An expectation value from energy bounds for a three-term power-law potential in three dimensions

(a) A particle in three dimensions has H = −∇² + V with V = r⁴/4 + r²/4 − 16/r (ħ²/2m = 1). E₀ is its lowest energy with angular momentum ℓ = 1. Enclose ⟨r⟩₀, the average in the eigenstate of energy E₀.
(b) As in (a), with V = 9r⁴ + r²/4 − 16/r.

Bounds are rounded outwards (lower ones down, upper ones up). Gaps and percentages come from the rounded numbers as printed.

(a) Writing ψ = rYf(r), with Y a spherical harmonic, makes f a radial function in 5 dimensions, with ∇²f = f″ + 4f′/r and weight r⁴.

If H + λO ≥ e, then E₀ + λ⟨O⟩₀ ≥ e. With an upper bound on E₀, each sign of λ bounds ⟨O⟩₀ from one side. Here O = r. Take f = (1 − r/4)φ with φ = e^(−15r/4), so that f′/φ = 15r/16 − 4. Averaging over the normalized φ², ⟨rⁿ⁺¹⟩/⟨rⁿ⟩ = 2(n + 5)/15, so ⟨1/r⟩ = 15/8, ⟨r⟩ = 2/3, ⟨r²⟩ = 8/15, ⟨r³⟩ = 112/225, ⟨r⁴⟩ = 1792/3375, ⟨r⁵⟩ = 3584/5625 and ⟨r⁶⟩ = 14336/16875. Then
  norm = ⟨r²/16 − r/2 + 1⟩ = 1/30 − 1/3 + 1 = 7/10
  kinetic = ⟨225r²/256 − 15r/2 + 16⟩ = 15/32 − 5 + 16 = 367/32
  potential = ⟨r⁶/64 − r⁵/8 + 17r⁴/64 − r³/8 + r²/4 − r + 8 − 16/r⟩ = 224/16875 − 448/5625 + 476/3375 − 14/225 + 2/15 − 2/3 + 8 − 30 = −25336/1125
and E₀ ≤ (367/32 − 25336/1125)/(7/10) < −15.788. That decimal is used below.

For real W(r), integrating ‖f′ + Wf‖² by parts gives H = A†A + U, with A = d/dr + W and U = V + div W − W², where div W = W′ + 4W/r (it is enough to treat f that vanish near r = 0). As A†A ≥ 0, H ≥ inf U, and a number lies under U if the difference can be written with no negative term.

With λ = 4, V becomes r⁴/4 + r²/4 + 4r − 16/r. For W = 8r/15 + 4,
  div W = 8/3 + 16/r and W² = 64r²/225 + 64r/15 + 16
  U = r⁴/4 − 31r²/900 − 4r/15 − 40/3
  U + 337/25 = r⁴/4 − 31r²/900 − 4r/15 + 11/75 = (r − 2/3)²(r²/4 + r/3 + 1493/5400) + (121/5400)(r − 34/33)² ≥ 0
so H + 4O ≥ −337/25 = −13.48. Hence ⟨O⟩₀ ≥ (−337/25 + 15.788)/4 = 577/1000 = 0.577.

With λ = −4, V becomes r⁴/4 + r²/4 − 4r − 16/r. For W = r²/5 − 3r/5 + 121/30,
  div W = 6r/5 − 3 + 242/(15r) and W² = r⁴/25 − 6r³/25 + 148r²/75 − 121r/25 + 14641/900
  U = 21r⁴/100 + 6r³/25 − 517r²/300 + 51r/25 − 17341/900 + 2/(15r)
  r(U + 147/8) = 21r⁵/100 + 6r⁴/25 − 517r³/300 + 51r²/25 − 1607r/1800 + 2/15 = (r − 2/5)²[(r − 1)²(21r/100 + 207/250) + 29r/1875 + 43/18750] + 77r/225000 + 38/78125 ≥ 0
so H − 4O ≥ −147/8 = −18.375. Hence ⟨O⟩₀ ≤ (−147/8 + 15.788)/(−4) = 2587/4000 < 0.647.

So 0.577 ≤ ⟨r⟩₀ ≤ 0.647, a gap of 26% of the observable's standard deviation (0.267). Numerically (uncertified) ⟨r⟩₀ ≈ 0.6103. On the same scale the lower bound misses it by 12%, and the upper by 14%.

(b) Take f = (1 + 3r)φ with φ = e^(−6r), so that f′/φ = −18r − 3. Averaging over the normalized φ², ⟨rⁿ⁺¹⟩/⟨rⁿ⟩ = (n + 5)/12, so ⟨1/r⟩ = 3, ⟨r⟩ = 5/12, ⟨r²⟩ = 5/24, ⟨r³⟩ = 35/288, ⟨r⁴⟩ = 35/432, ⟨r⁵⟩ = 35/576 and ⟨r⁶⟩ = 175/3456. Then
  norm = ⟨9r² + 6r + 1⟩ = 15/8 + 5/2 + 1 = 43/8
  kinetic = ⟨324r² + 108r + 9⟩ = 135/2 + 45 + 9 = 243/2
  potential = ⟨81r⁶ + 54r⁵ + 45r⁴/4 + 3r³/2 + r²/4 − 144r − 96 − 16/r⟩ = 525/128 + 105/32 + 175/192 + 35/192 + 5/96 − 60 − 96 − 48 = −75061/384
and E₀ ≤ (243/2 − 75061/384)/(43/8) = −28405/2064 < −13.76. That decimal is used below.

With λ = 16, V becomes 9r⁴ + r²/4 + 16r − 16/r. For W = 2r + 4,
  div W = 10 + 16/r and W² = 4r² + 16r + 16
  U = 9r⁴ − 15r²/4 − 6
  U + 32/5 = 9r⁴ − 15r²/4 + 2/5 = 9(r² − 5/24)² + 3/320 ≥ 0
so H + 16O ≥ −32/5 = −6.4. Hence ⟨O⟩₀ ≥ (−32/5 + 13.76)/16 = 23/50 = 0.46.

With λ = −6, V becomes 9r⁴ + r²/4 − 6r − 16/r. For W = 5r²/2 − 19r/15 + 21/5,
  div W = 15r − 19/3 + 84/(5r) and W² = 25r⁴/4 − 19r³/3 + 5086r²/225 − 266r/25 + 441/25
  U = 11r⁴/4 + 19r³/3 − 20119r²/900 + 491r/25 − 1798/75 + 4/(5r)
  r(U + 69/4) = 11r⁵/4 + 19r⁴/3 − 20119r³/900 + 491r²/25 − 2017r/300 + 4/5 = (r − 1/3)²[(r − 2/3)²(11r/4 + 3707/6450) + (12103/1075)(r − 857/1092)²] + (1849/28080)(r − 17/129)² ≥ 0
so H − 6O ≥ −69/4 = −17.25. Hence ⟨O⟩₀ ≤ (−69/4 + 13.76)/(−6) = 349/600 < 0.582.

So 0.460 ≤ ⟨r⟩₀ ≤ 0.582, a gap of 59% of the observable's standard deviation (0.206). Numerically (uncertified) ⟨r⟩₀ ≈ 0.5237. On the same scale the lower bound misses it by 31%, and the upper by 28%.